Is the CCSD density matrix that of any state? Oxirene (C₂H₂O) with C1–H1 at 1.6 Å, (8e, 8o)

The model geometry is planar C2v, with these bond lengths in Å: C1–C2 1.27; each C–O 1.48; C1–H1, C2–H2 1.08. Angle: H1–C1–C2 162°. From there C1–H1 is set to 1.6 Å, the pieces moving rigidly. H is the Coulomb Hamiltonian of 8 electrons in the 8 natural orbitals of a ¹A′ CASSCF/def2-SVP solution, with 7 inner orbitals (6 a′, 1 a″) kept full. This finite model is defined by its integrals in double precision, and its lower bounds say nothing about the continuum.

Orbitals (Cs labels; main atomic weights):
1 (a′): σ(C2–H2); H2 1s 40%, C2 2p 35%
2 (a′): σ(C1–O); O 2p 63%, C1 2p 30%
3 (a′): σ(C1–H1); H1 1s 43%, C1 2p 34%
4 (a″): π(C1–C2); C2 2p 50%, C1 2p 48%
5 (a″): π*(C1–C2); C1 2p 51%, C2 2p 49%
6 (a′): σ*(C1–H1); H1 1s 53%, C1 2s 23%
7 (a′): σ*(C1–O); C1 2p 54%, O 2p 29%
8 (a′): σ*(C2–H2); H2 1s 55%, C2 2s 24%

The determinant Φ with occupations |22220000⟩ lies at −151.3655 hartree. E is H's lowest singlet eigenvalue, in millihartree (mEh) from there, and −E will be called the correlation energy. Which positivity conditions do the CCSD moments break, and does that take the CCSD energy below E?

Energy bounds are rounded outwards (lower ones down, upper ones up), and the Hartree–Fock, MP2, CCSD and CCSD(T) energies towards E. The bounds' gaps, and the percentages that follow, come from the printed numbers.

⟨H⟩ is linear in the one- and two-electron density matrices (the moments), so its minimum under conditions that every state obeys is a lower bound, here certified in interval arithmetic. The minimizing moments are called the optimum. With annihilators a, occupations n = a†a and their total N, ⟨B†B⟩ ≥ 0 for any linear combination B of monomials aa (D), a†a† (Q) or a†a (G). For aaa (T1) or a†aa (T2), the three-electron terms cancel in ⟨B†B + BB†⟩ ≥ 0. The moments are spin-invariant, and obey the sum rules ⟨X(N − 8)⟩ = ⟨XS_z⟩ = 0 for X = 1 or a†a.

Full CI (924 ¹A′ functions) gives a state Ψ with the leading weights |22220000⟩ 0.882, |22202000⟩ 0.041, |22020200⟩ 0.031, |20220020⟩ 0.011, |22111100⟩ 0.0074, |02220002⟩ 0.0065. Ψ proves E ≤ −125.747 and is numerically exact, so a lower bound's gap to that is its own slack. MP2, CCSD (iterated from the CISD amplitudes) and CCSD(T) are floating-point values for the same H, on the restricted Hartree–Fock solution that Φ relaxes to. Its HOMO–LUMO gap is 0.59 hartree. In mEh from Φ, it lies at −0.337, MP2 at −81.672, CCSD at −125.042 and CCSD(T) at −125.569.

The CCSD moments are symmetrized matrix elements between its left (Λ) and right states. They obey the sum rules and give its energy, but since the two states differ, squares need not be positive. Like the optima, they are uncertified. In this selection, n with no arrow counts both spins, and S is an orbital's spin.
rounded mean of | Ψ | CCSD | DQG+T1+T2 | DQG
n₁ | 1.981 | 1.981 | 1.981 | 1.978
n₂ | 1.956 | 1.958 | 1.956 | 1.949
n₃ | 1.918 | 1.918 | 1.917 | 1.911
n₄ | 1.898 | 1.898 | 1.897 | 1.884
n₅ | 0.103 | 0.103 | 0.104 | 0.116
n₆ | 0.086 | 0.085 | 0.086 | 0.094
n₇ | 0.040 | 0.039 | 0.040 | 0.046
n₈ | 0.019 | 0.018 | 0.019 | 0.022
a†₅↑a†₅↓a₄↓a₄↑ | −0.203 | −0.203 | −0.203 | −0.212
a†₆↑a†₆↓a₃↓a₃↑ | −0.178 | −0.177 | −0.178 | −0.186
a†₇↑a†₇↓a₂↓a₂↑ | −0.112 | −0.112 | −0.112 | −0.119
S₅·S₆ | −0.006 | −0.007 | −0.007 | −0.006
S₆·S₇ | −0.006 | −0.006 | −0.006 | −0.008

An eigenvalue is the least value of a condition's mean square over B with coefficients of norm 1. For the CCSD moments:
condition | eigenvalue | its operator B
D | −0.00034 | 0.68 a₆↓a₅↑ − 0.68 a₆↑a₅↓ − 0.17 a₇↓a₅↑ + 0.17 a₇↑a₅↓ + …
Q | −0.00038 | 0.75 a†₄↑a†₄↓ − 0.56 a†₃↑a†₃↓ − 0.18 a†₂↑a†₃↓ + 0.18 a†₂↓a†₃↑ + 0.15 a†₅↑a†₅↓ + …
G | −0.00047 | 0.48 a†₃↑a₆↑ − 0.48 a†₃↓a₆↓ + 0.48 a†₄↑a₅↑ − 0.48 a†₄↓a₅↓ − 0.12 a†₃↑a₇↑ + …
T1 | −0.00001 | 0.89 a₆↑a₃↓a₃↑ − 0.41 a₇↑a₃↓a₃↑ + 0.17 a₇↑a₂↓a₂↑ + …
T2 | −0.00047 | 0.55 n₅↑a₄↑ + 0.52 n₅↓a₄↑ − 0.32 n₄↓a₄↑ − 0.31 a†₄↓a₅↓a₅↑ − 0.17 a†₆↓a₅↓a₃↑ + …

CCSD violates D, for example on orbitals 3 [σ(C1–H1)], 6 [σ*(C1–H1)] and 7 [σ*(C1–O)]. Take B₁ = a₃↓a₃↑, B₂ = a₆↓a₆↑ and B₃ = a₇↓a₆↑.
rounded mean of | Ψ | CCSD
B₁†B₁ = n₃↑n₃↓ | 0.953949 | 0.953916
B₂†B₂ = n₆↑n₆↓ | 0.034179 | 0.033661
B₃†B₃ = n₆↑n₇↓ | 0.005026 | 0.004169
B₁†B₂ = a†₃↑a†₃↓a₆↓a₆↑ | −0.177776 | −0.177491
B₁†B₃ = a†₃↑a†₃↓a₇↓a₆↑ | 0.034590 | 0.034682
B₂†B₃ = n₆↑a†₆↓a₇↓ | −0.004884 | −0.005021
For B = B₁ + 5B₂ − 2B₃, the last column gives ⟨B†B⟩ = 0.953916 + 25×0.033661 + 4×0.004169 − 10×0.177491 − 4×0.034682 + 20×0.005021 = −0.001101, against 0.010088 in Ψ.

CCSD violates Q, for example on orbitals 4 [π(C1–C2)] and 5 [π*(C1–C2)]. Take B₁ = a†₅↑a†₅↓ and B₂ = a†₄↑a†₄↓.
rounded mean of | Ψ | CCSD
B₁†B₁ = (1−n₅↑)(1−n₅↓) = 1 − n₅↑ − n₅↓ + n₅↑n₅↓ | 0.94117 | 0.94110
B₂†B₂ = (1−n₄↑)(1−n₄↓) = 1 − n₄↑ − n₄↓ + n₄↑n₄↓ | 0.04398 | 0.04360
B₁†B₂ = a₅↓a₅↑a†₄↑a†₄↓ = a†₄↑a†₄↓a₅↓a₅↑ | −0.20283 | −0.20289
In the last column the cross term's size exceeds the Cauchy–Schwarz limit √(0.94110×0.04360) = 0.20256. For B = 2B₁ + 9B₂, ⟨B†B⟩ = 4×0.94110 + 81×0.04360 − 36×0.20289 = −0.00804, against 0.02518 in Ψ.

CCSD violates G, for example on orbitals 3 [σ(C1–H1)], 4 [π(C1–C2)], 5 [π*(C1–C2)], 6 [σ*(C1–H1)] and 7 [σ*(C1–O)]. Take B₁ = a†₅↑a₃↓, B₂ = a†₄↑a₆↓ and B₃ = a†₄↑a₇↓.
rounded mean of | Ψ | CCSD
B₁†B₁ = n₃↓(1−n₅↑) = n₃↓ − n₃↓n₅↑ | 0.911273 | 0.909580
B₂†B₂ = (1−n₄↑)n₆↓ = n₆↓ − n₄↑n₆↓ | 0.004183 | 0.002057
B₃†B₃ = (1−n₄↑)n₇↓ = n₇↓ − n₄↑n₇↓ | 0.002148 | 0.001058
B₁†B₂ = a†₃↓a₅↑a†₄↑a₆↓ = a†₃↓a†₄↑a₆↓a₅↑ | −0.041259 | −0.041039
B₁†B₃ = a†₃↓a₅↑a†₄↑a₇↓ = a†₃↓a†₄↑a₇↓a₅↑ | 0.007106 | 0.007031
B₂†B₃ = (1 − n₄↑)a†₆↓a₇↓ | 0.000235 | 0.000199
For B = B₁ + 19B₂ − 9B₃, the last column gives ⟨B†B⟩ = 0.909580 + 361×0.002057 + 81×0.001058 − 38×0.041039 − 18×0.007031 − 342×0.000199 = −0.016243, against 0.819204 in Ψ.

The lower bounds L are:
conditions | L | gap over −E | seconds
DQ | −813.842 | 547% | 0.4
DQG | −139.669 | 11% | 0.5
DQG+T1 | −128.785 | 2.4% | 1.1
DQG+T1+T2 | −126.205 | 0.36% | 7.2
Each comes with an identity ⟨H⟩ − L = a sum of squares, which holds for any moments that obey the sum rules. Split by condition, the certificates found give, in mEh:
certificate | moments | D | Q | G | T1 | T2 | rounding | ⟨H⟩ − L
DQ | Ψ | 413.793 | 274.301 | – | – | – | 0.001 | 688.095
DQ | CCSD | 414.509 | 274.291 | – | – | – | 0.000 | 688.800
DQG | Ψ | 1.753 | 1.708 | 10.461 | – | – | 0.000 | 13.922
DQG | CCSD | 1.637 | 1.658 | 11.332 | – | – | 0.000 | 14.627
DQG+T1 | Ψ | 0.123 | 0.114 | 1.556 | 1.245 | – | 0.000 | 3.038
DQG+T1 | CCSD | 0.034 | 0.011 | 2.333 | 1.366 | – | −0.001 | 3.743
DQG+T1+T2 | Ψ | 0.014 | 0.007 | 0.196 | 0.007 | 0.233 | 0.001 | 0.458
DQG+T1+T2 | CCSD | 0.010 | 0.007 | 0.598 | 0.008 | 0.541 | −0.001 | 1.163

CCSD is at least 0.705 mEh above E (about 0.56% of −E), although no state has its moments. CCSD(T) is at least 0.178 mEh above E (about 0.14% of −E). MP2 is at least 44.075 mEh above E (about 35% of −E).